²⁹Al in Elliott's model with spin–orbit coupling and pairing: Casimir bounds

²⁹Al is modelled as five protons and eight neutrons in the sd shell, a finite basis of six oscillator orbitals, outside ¹⁶O. In MeV,
H = −0.02 Q·Q − Σl·s − 0.2 P,
where Q = Σ √(16π/5) r²Y₂ is Elliott's quadrupole operator within the shell (oscillator length 1), Σl·s is the spin–orbit coupling, and P is isovector pairing, which has the eigenvalue 6 on one fully coherent L = S = 0 pair. Bound the ground-state energy E.

Bounds are rounded outwards (lower ones down, upper ones up). Gaps come from the printed numbers.

E is at least the sum of the terms' separate minima, which group theory bounds. Q·Q = 4C − 3L(L + 1) ≤ 4C, with the SU(3) Casimir C = λ² + μ² + λμ + 3λ + 3μ. The orbital symmetry is a Young diagram of 13 boxes, with at most four columns (for the four spin–isospin states), the first two holding at least 8. Its greatest C comes from giving its rows to orbitals (n_z, n_x, n_y) in an extreme order, with λ = Σ(n_z − n_x) and μ = Σ(n_x − n_y). For [4 4 3 2],
4·(2,0,0) + 4·(1,1,0) + 3·(0,2,0) + 2·(1,0,1) = (14, 10, 2), so (λ, μ) = (4, 8) and C = 148.
Another order gives 4·(2,0,0) + 4·(1,1,0) + 3·(1,0,1) + 2·(0,2,0) = (15, 8, 3), so (λ, μ) = (7, 5) and C = 145.
The best eight of the 15 diagrams are:
diagram | quanta | (λ, μ) | C | −0.08 C
[4 4 3 2] | (14, 10, 2) | (4, 8) | 148 | −11.84
[4 4 3 1 1] | 4·(2,0,0) + 4·(1,1,0) + 3·(0,2,0) + (1,0,1) + (0,1,1) = (13, 11, 2) | (2, 9) | 136 | −10.88
[4 3 3 3] | 4·(2,0,0) + 3·(1,1,0) + 3·(1,0,1) + 3·(0,2,0) = (14, 9, 3) | (5, 6) | 124 | −9.92
[4 4 2 2 1] | 4·(2,0,0) + 4·(1,1,0) + 2·(1,0,1) + 2·(0,2,0) + (0,1,1) = (14, 9, 3) | (5, 6) | 124 | −9.92
[4 3 3 2 1] | 4·(2,0,0) + 3·(1,1,0) + 3·(0,2,0) + 2·(1,0,1) + (0,1,1) = (13, 10, 3) | (3, 7) | 109 | −8.72
[4 4 2 1 1 1] | 4·(2,0,0) + 4·(1,1,0) + 2·(1,0,1) + (0,2,0) + (0,1,1) + (0,0,2) = (14, 7, 5) | (7, 2) | 94 | −7.52
[4 3 3 1 1 1] | 4·(2,0,0) + 3·(1,1,0) + 3·(1,0,1) + (0,2,0) + (0,1,1) + (0,0,2) = (14, 6, 6) | (8, 0) | 88 | −7.04
[4 3 2 2 2] | 4·(2,0,0) + 3·(1,1,0) + 2·(1,0,1) + 2·(0,2,0) + 2·(0,1,1) = (13, 9, 4) | (4, 5) | 88 | −7.04

Next, l·s is 1 in d5/2, 0 in s1/2 and −3/2 in d3/2. Filling in that order with protons and with neutrons, Σl·s ≤ [5·1] + [6·1 + 2·0] = 11. The SO(5) quasi-spin Casimir gives P = (13 − v)(17 − v)/8 + [t(t + 1) − T(T + 1)]/2, when v nucleons of isospin t are unpaired. For T ≥ 3/2, its greatest values are 45/2 at (v, t, T) = (1, 1/2, 3/2), 20 at (1, 1/2, 5/2), 35/2 at (3, 3/2, 3/2), 33/2 at (1, 1/2, 7/2) and 16 at (3, 1/2, 3/2). Together, E ≥ −11.84 − 1·11 − 0.2·(45/2) = −27.34 MeV.

The density-matrix conditions DQG (⟨O†O⟩ ≥ 0 for O quadratic in the nucleon operators) and T1, T2 (⟨O†O + OO†⟩ ≥ 0 for cubic O), averaged over isospin with ⟨T²⟩ ≥ 15/4, treat the terms together. The caps Q·Q ≤ 592, Σl·s ≤ 11 and P ≤ 45/2 can be added to them. Gaps to the best upper bound are shares of the quadrupole energy's cap, 11.84 MeV, and the relaxations' means are uncertified.
method | bound | gap | ⟨Q·Q⟩ | ⟨Σl·s⟩ | ⟨P⟩ | time
separate minima | ≥ −27.34 | 83% | – | – | – | –
DQG | ≥ −25.07 | 63% | 933.65 | 1.51 | 24.43 | 70 ms
DQG, caps | ≥ −22.55 | 42% | 592.00 | 6.51 | 20.99 | 70 ms
DQG, T1, T2 | ≥ −20.11 | 22% | 511.14 | 6.30 | 17.92 | 0.8 s
DQG, T1, T2, caps | ≥ −20.11 | 22% | 511.14 | 6.30 | 17.92 | 0.8 s
Hartree–Fock | ≤ −15.72 | – | 313.18 | 7.76 | 8.49 | 0.2 s
diagonalization | ≤ −17.56 | – | 411.99 | 6.62 | 13.49 | 6 s

The DQG optimum exceeds Q·Q's cap by 341.65 and P's cap by 1.93. Adding one cap alone raises its bound to −22.55 for Q·Q and −24.87 for P, and the other changes nothing to these digits. With T1 and T2, the caps add nothing to these digits. In the best trial state, the terms fall short of their caps by 0.02·(592 − 411.99) ≈ 3.60 MeV (Q·Q), 1·(11 − 6.62) ≈ 4.38 MeV (Σl·s) and 0.2·(22.5 − 13.49) ≈ 1.80 MeV (P). In all, −20.11 ≤ E ≤ −17.56 MeV, with the lower bound from the row for DQG, T1 and T2, whose own certificate isn't printed.